10 to 90 fermions held together by springs and a Gaussian core

N identical fermions move in the three-dimensional continuum at zero total momentum, with H = Σpᵢ²/2m + Σv(rᵢⱼ) over all pairs and v(r) = r² + 8 exp(−(r/0.5)²). Units are ħ = m = 1. They have four spin states. Bound the bottom E of the spectrum when these hold 3 + 3 + 2 + 2, 4 + 4 + 4 + 1, 6 + 6 + 1 + 1 or 35 + 35 + 19 + 1 particles.

Bounds are rounded outwards (lower ones down, upper ones up). Gaps come from the printed numbers.

Pairs. At zero total momentum H is the sum over pairs of ap² + v with a = 2/N (Hall–Post), so an even pair is above that operator's lowest even level, and an odd pair above its lowest odd one. Even pairs outnumber odd ones by at most Σ(column − row) over the Young diagram whose columns are the spin populations.
Stars. H is also half the sum, over each choice of a central particle, of the others moving independently around it in ap² + v with a = 1/(N − 1) (Lévy-Leblond). They must fill its levels by Pauli's rule. Let Fₙ be the sum of the lowest n states; labels such as 1p count the levels within a partial wave. A spin state with n particles then contributes [(N − n)Fₙ + nFₙ₋₁]/2.
Upper bounds come from determinants of oscillator orbitals, the lowest being exp(−r²/2s), filled in the order x, y, z, xx, xy, xz, yy, …. With Q quanta, their internal kinetic energy is (Q + (3/2)(N − 1))/2s, and their potential energy is a sum of Talmi integrals Iₖ, the means of v in the densities r²ᵏ exp(−r²/2s). As v is convex in r², any tangent α + λr² lies below it, and that solvable problem bounds E from the same side (envelope theory).

N = 3 + 3 + 2 + 2. At a = 1/5 the even and odd levels are at least 2.202 and 2.627. The diagram gives 5, so at least 20 of the 45 pairs are odd, and E ≥ 25 × 2.202 + 20 × 2.627 ≥ 107.5. At a = 1/9 the lowest states are at or above 1.937 (1s) and 2.180 (1p ×3), so E ≥ 7 F₃ + 11 F₂ + 2 F₁ = 7 × 6.297 + 11 × 4.117 + 2 × 1.937 ≥ 93.2. The determinant has Q = 6 and ⟨H⟩ = 9.75/s + (87/4)I₀ + (33/2)I₁ + (27/4)I₂. At s = 0.339, I₀, I₁, … ≈ 2.136, 1.996, 2.454, so ⟨H⟩ ≈ 28.8 + 96.0 and E ≤ 124.8. The tangent at r = 1.08 has α ≈ 0.42667 and λ ≈ 0.69876, so E ≥ 45α + 19.5√(20λ) ≥ 92.0.

N = 4 + 4 + 4 + 1. At a = 2/13 the even and odd levels are at least 2.075 and 2.407. The diagram gives −3, so on average at least 40.5 of the 78 pairs are odd, and E ≥ 37.5 × 2.075 + 40.5 × 2.407 ≥ 175.2. At a = 1/12 the lowest states are at or above 1.832 (1s) and 2.016 (1p ×3), so E ≥ 13.5 F₄ + 6 F₃ + 6 F₁ = 13.5 × 7.880 + 6 × 5.864 + 6 × 1.832 ≥ 152.5. The determinant has Q = 9 and ⟨H⟩ = 13.5/s + (123/4)I₀ + 36I₁ + (45/4)I₂. At s = 0.311, I₀, I₁, … ≈ 2.1611, 1.9071, 2.2779, so ⟨H⟩ ≈ 43.41 + 160.74 and E ≤ 204.2. The tangent at r = 1.06 has α ≈ 0.4910 and λ ≈ 0.6425, so E ≥ 78α + 27√(26λ) ≥ 148.6.

N = 6 + 6 + 1 + 1. At a = 1/7 the even and odd levels are at least 2.041 and 2.351. The diagram gives −19, so at least 55 of the 91 pairs are odd, and E ≥ 36 × 2.041 + 55 × 2.351 ≥ 202.7. At a = 1/13 the lowest states are at or above 1.806 (1s), 1.976 (1p ×3) and 2.282 (1d ×5), so E ≥ 8 F₆ + 6 F₅ + 13 F₁ = 8 × 12.298 + 6 × 10.016 + 13 × 1.806 ≥ 181.9. The determinant has Q = 14 and ⟨H⟩ = 16.75/s + (1761/64)I₀ + (753/16)I₁ + (47/32)I₂ + (189/16)I₃ + (201/64)I₄. At s = 0.284, I₀, I₁, … ≈ 2.204, 1.833, 2.114, 2.595, 3.136, so ⟨H⟩ ≈ 59.0 + 190.5 and E ≤ 249.5. The tangent at r = 1.08 has α ≈ 0.4267 and λ ≈ 0.6988, so E ≥ 91α + 33.5√(28λ) ≥ 187.0.

N = 35 + 35 + 19 + 1. At a = 1/45 the even and odd levels are at least 1.495 and 1.545. The diagram gives −1285, so at least 2645 of the 4005 pairs are odd, and E ≥ 1360 × 1.495 + 2645 × 1.545 ≥ 6119. At a = 1/89 the lowest states are at or above 1.388 (1s), 1.414 (1p ×3), 1.464 (1d ×5), 1.537 (1f ×7), 1.632 (1g ×9) and 1.747 (1h ×11), so E ≥ 55 F₃₅ + 35 F₃₄ + 35.5 F₁₉ + 9.5 F₁₈ + 44.5 F₁ = 55 × 55.867 + 35 × 54.120 + 35.5 × 28.605 + 9.5 × 26.973 + 44.5 × 1.388 ≥ 6300. The determinant has Q = 252 and ⟨H⟩ = 192.75/s + ⟨V⟩. At s = 0.147, ⟨H⟩ ≈ 1311.2 + 8094.3 and E ≤ 9406. The tangent at r = 1 has α ≈ 0.7326 and λ ≈ 0.4139, so E ≥ 4005α + 385.5√(180λ) ≥ 6261.

Summary. The first bound puts every pair in the even level. The gap is between the best lower bound and the upper one, relative to the trial state's kinetic energy.
N | no Pauli rule | parity | stars | envelope | upper bound | gap
3 + 3 + 2 + 2 | 99.0 | 107.5 | 93.2 | 92.0 | 124.8 | 60% (parity)
4 + 4 + 4 + 1 | 161.8 | 175.2 | 152.5 | 148.6 | 204.2 | 67% (parity)
6 + 6 + 1 + 1 | 185.7 | 202.7 | 181.9 | 187.0 | 249.5 | 79% (parity)
35 + 35 + 19 + 1 | 5987 | 6119 | 6300 | 6261 | 9406 | 237% (stars)